The one-dimensional soft-Coulomb model of [Be–H]²⁺

Three electrons on a continuous line repel by w(r) = 1/√(r² + 1), in atomic units. Fixed nuclei of charges 4 and 1 at x = −1.25 and 1.25 attract each with v(x) = −4/√((x + 1.25)² + 1) − 1/√((x − 1.25)² + 1). E is the lowest doublet, and E′ the lowest quartet. Nuclear repulsion is not included.

Bounds, including those on v and orbital energies, are rounded outwards (lower ones down, upper ones up). Gaps come from the printed numbers.

Cutting the line at ±10 with Neumann conditions can only lower E, and v ≥ −0.543 outside. With one, two or three electrons out there, their repulsion dropped and the rest bounded as below, the energy is at least −6.419 − 0.543 = −6.962, −3.607 − 2 × 0.543 = −4.693 or −3 × 0.543 = −1.629. So a lower bound for |x| < 10 holds on the whole line, up to −6.962.

At the nuclei, v(−1.25) = −4 − 1/√7.25 = −4.371 and v(1.25) = −4/√7.25 − 1 = −2.486. Inside the cuts, orbitals 1 to 6 have energies of at least −3.607, −2.502, −1.898, −1.393, −1.039, −0.804. Dropping w gives E ≥ −2 × 3.607 − 2.502 = −9.716.

A preliminary trial state gives E ≤ −7.83. Bazley's inequality w ≥ P[P(w + c)⁻¹P]⁻¹P − c holds for any projection P and shift c > 0. If P keeps the orbital products with energy under the cutoff −7.83 + 3c, all others stay at or above −7.83, and a finite matrix gives the bound. Projected singly, the pairs in the orbitals (1,1,2), even or odd under exchange, would trade means for harmonic means:
pair | number | ⟨w⟩ | 1/⟨1/(w + 0.15)⟩ − 0.15
(1,1) even | 1 | 0.809 | 0.771
(1,2) odd | 1.5 | 0.630 − 0.085 ≈ 0.545 | 0.507
(1,2) even | 0.5 | 0.630 + 0.085 ≈ 0.715 | 0.652
First order is about −9.716 + 0.809 + 1.5 × 0.545 + 0.5 × 0.715 ≈ −7.732. The cutoff −7.38 keeps 15 doublets and gives −7.855. The best trial state's main configurations in the first eight orbitals have these uncertified weights.
orbitals | energy | in that matrix's lowest state | in the best trial state
(1,1,2) | −2 × 3.607 − 2.502 = −9.716 | 0.8800 | 0.8722
(1,1,3) | −2 × 3.607 − 1.898 = −9.112 | 0.0692 | 0.0709
(1,1,4) | −2 × 3.607 − 1.393 = −8.607 | 0.0350 | 0.0376
(1,2,3) | −3.607 − 2.502 − 1.898 = −8.007 | 0.0136 | 0.0159
(1,2,4) | −3.607 − 2.502 − 1.393 = −7.502 | 0.0006 | 0.0007
(1,1,6) | −2 × 3.607 − 0.804 = −8.018 | 0.0005 | 0.0005
(1,2,2) | −3.607 − 2 × 2.502 = −8.611 | 0.0007 | 0.0005
all others | – | 0.0004 | 0.0017

Rayleigh–Ritz with walls at ±10 gives upper bounds, and gaps are relative to w's effect, 1.88.
c | cutoff | Neumann states | lower | upper | gap | time
0.15 | −7.38 | 15 | −7.855 | −7.830 | 1.3% | 50 ms
0.5 | −6.33 | 38 | −7.8417 | −7.8329 | 0.47% | 60 ms
1 | −4.83 | 129 | −7.8365 | −7.8341 | 0.13% | 90 ms
2 | −1.83 | 710 | −7.83494 | −7.83458 | 0.019% | 0.38 s
So −7.83494 ≤ E ≤ −7.83458. Removing electrons in turn (the least spin is lowest, by Lieb–Mattis) leaves [Be–H]³⁺ in [−6.41803, −6.41802], costing 1.41655 to 1.41692, then [Be–H]⁴⁺ in [−3.60624, −3.60622], costing 2.81178 to 2.81181.

The same method encloses the other state.
state | bound without w (inside the cuts) | main orbitals and weight | lower | upper | minus E
lowest quartet | −8.007 | (1,2,3), 93% | −6.647868 | −6.647794 | [1.186712, 1.187146]

Moving the two nuclei gives:
distance | nuclear repulsion | that plus E | E′ − E
1.5 | 4w(1.5) = 2.2188 | [−6.08019, −6.07976] | [1.39254, 1.39338]
2 | 4w(2) = 1.7889 | [−6.26433, −6.26395] | [1.27521, 1.27597]
2.5 | 4w(2.5) = 1.485563 | [−6.34938, −6.34901] | [1.186712, 1.187146]
3 | 4w(3) = 1.2649 | [−6.38398, −6.38318] | [1.12417, 1.12526]
4 | 4w(4) = 0.9701 | [−6.38665, −6.38588] | [1.05107, 1.05248]
The total falls at each step outwards.